Testing a trial state with one node for a well between two plateaus

(a) A particle on the line has H = −d²/dx² + V with V = −2 tanh³x + 60 tanh²x (ħ²/2m = 1). E₀ < E₁ < … are its levels. Put t = tanh x ∈ (−1, 1), so that t′ = 1 − t² and V = 60t² − 2t³, which tends to 62 on the left and 58 on the right. The state ψ = tφ with φ = sech⁷x has as many nodes as the eigenfunction of E₁, and mean energy C. Prove or refute the claim E₁ ≤ C.
(b) A particle on the line has H = −d²/dx² + V with V = −9 tanh³x + 60 tanh²x (ħ²/2m = 1). Put t = tanh x ∈ (−1, 1), so that t′ = 1 − t² and V = 60t² − 9t³, which tends to 69 on the left and 51 on the right. The rest is as in (a).

Bounds are rounded outwards (lower ones down, upper ones up), and C is rounded towards E₁. Gaps and percentages come from the rounded numbers as printed.

(a) The variational principle covers the trial state only if it is orthogonal to the exact lowest state. Here ψ′/φ = 1 − 8t². Averaging over the normalized φ², (n + 14)⟨tⁿ⁺¹⟩ = n⟨tⁿ⁻¹⟩, so ⟨t²⟩ = 1/15, ⟨t⁴⟩ = 1/85 and ⟨t⁵⟩ = 0. Then
  norm = ⟨t²⟩ = 1/15
  kinetic = ⟨64t⁴ − 16t² + 1⟩ = 64/85 − 16/15 + 1 = 35/51
  potential = ⟨−2t⁵ + 60t⁴⟩ = 12/17
so C = (35/51 + 12/17)/(1/15) = 355/17 > 20.882.

Let ξ = P exp(−∫W dx) have one node. States that vanish at ξ's node form a subspace of codimension one, on which Barta's argument works on each side, so E₁ ≥ inf U with U = Hξ/ξ = V + W′ − W² + (2WP′ − P″)/P. W is chosen to cancel the pole, and primes mean d/dx. Take P = t − 1/100 and W = 31t/5 − 9/125. Then
  2WP′ − P″ = −72t³/5 + 18t²/125 + 72t/5 − 18/125 = (72/5 − 72t²/5)(t − 1/100)
  V + W′ − W² = −2t³ + 384t²/25 + 558t/625 + 96794/15625
  U = −2t³ + 24t²/25 + 558t/625 + 321794/15625
  U − 511/25 = −2t³ + 24t²/25 + 558t/625 + 2419/15625 = (1 − t)[2(t + 13/50)² + 3/250] + 119/15625 ≥ 0
so E₁ ≥ 511/25 = 20.44.

A second Ritz value is always an upper bound. Take φ = (sech x)^(13/2) and the orthogonal χ = tφ. Matrix elements are taken as (g, Hh) = ∫(g′h′ + Vgh). Averaging over the normalized φ², (n + 13)⟨tⁿ⁺¹⟩ = n⟨tⁿ⁻¹⟩, so ⟨t⟩ = 0, ⟨t²⟩ = 1/14, ⟨t³⟩ = 0, ⟨t⁴⟩ = 3/224 and ⟨t⁵⟩ = 0. Then
  (φ, Hφ) = ⟨−2t³ + 409t²/4⟩ = 409/56
  (φ, Hχ) = ⟨−2t⁴ + 435t³/4 − 13t/2⟩ = −3/112
  (χ, Hχ) = ⟨−2t⁵ + 465t⁴/4 − 15t² + 1⟩ = 1395/896 − 15/14 + 1 = 1331/896
  ‖χ‖² = ⟨t²⟩ = 1/14
The Ritz values solve (E − 409/56)(E − 1331/64) = 9/896, so E₀ ≤ 12589/896 − √((6045/896)² + 9/896) < 7.303 and E₁ ≤ 12589/896 + √((6045/896)² + 9/896) < 20.798. That is less than C, so the claim is true here.

So 20.440 ≤ E₁ ≤ 20.798, a gap of 2.7% of the spacing E₁ − E₀ (13.5). Numerically (uncertified) E₁ ≈ 20.7811. On the same scale the lower bound misses it by 2.5%, and the upper by 0.13%.

(b) Here ψ′/φ = 1 − 8t². Averaging over the normalized φ², (n + 14)⟨tⁿ⁺¹⟩ = n⟨tⁿ⁻¹⟩, so ⟨t²⟩ = 1/15, ⟨t⁴⟩ = 1/85 and ⟨t⁵⟩ = 0. Then
  norm = ⟨t²⟩ = 1/15
  kinetic = ⟨64t⁴ − 16t² + 1⟩ = 64/85 − 16/15 + 1 = 35/51
  potential = ⟨−9t⁵ + 60t⁴⟩ = 12/17
so C = (35/51 + 12/17)/(1/15) = 355/17 > 20.882.

The Rosen–Morse potential V₀ = 1326t²/25 − 68t/25 has levels eₙ = 1326/25 − (34/5 − n)² − (1156/625)/(34/5 − n)² while 34/5 − n > √34/5, and a continuum from 1258/25. Since
  V − V₀ + 3/10 = −9t³ + 174t²/25 + 68t/25 + 3/10 = (t + 1/6)²(1917/200 − 9t) + (3/8)(t − 3/10)² ≥ 0
min–max gives E₁ ≥ 406729/21025 − 3/10 = 800843/42050.

Take φ = e^(x/4) sech⁶x and the orthogonal χ = (t − 1/24)φ. Averaging over the normalized φ², (n + 12)⟨tⁿ⁺¹⟩ = n⟨tⁿ⁻¹⟩ + (1/2)⟨tⁿ⟩, so ⟨t⟩ = 1/24, ⟨t²⟩ = 49/624, ⟨t³⟩ = 51/5824, ⟨t⁴⟩ = 43/2688 and ⟨t⁵⟩ = 3007/1118208. Then
  (φ, Hφ) = ⟨−9t³ + 96t² − 3t + 1/16⟩ = −459/5824 + 98/13 − 1/8 + 1/16 = 43081/5824
  (φ, Hχ) = ⟨−9t⁴ + 819t³/8 − 29t²/4 − 93t/16 + 95/384⟩ = −129/896 + 459/512 − 1421/2496 − 31/128 + 95/384 = 26335/139776
  (χ, Hχ) = ⟨−9t⁵ + 439t⁴/4 − 769t³/64 − 27t²/2 + 95t/96 + 9025/9216⟩ = −9021/372736 + 18877/10752 − 39219/372736 − 441/416 + 95/2304 + 9025/9216 = 63365/39936
  ‖χ‖² = ⟨t² − t/12 + 1/576⟩ = 49/624 − 1/288 + 1/576 = 575/7488
The Ritz values solve (E − 43081/5824)(E − 1653/80) = 1206143/2609152, so E₀ ≤ 817097/58240 − √((386287/58240)² + 1206143/2609152) < 7.363 and E₁ ≤ 817097/58240 + √((386287/58240)² + 1206143/2609152) < 20.698. That is less than C, so the claim is true here.

So 19.045 ≤ E₁ ≤ 20.698, a gap of 12% of the spacing E₁ − E₀ (13.4). Numerically (uncertified) E₁ ≈ 20.6807. On the same scale the lower bound misses it by 12%, and the upper by 0.13%.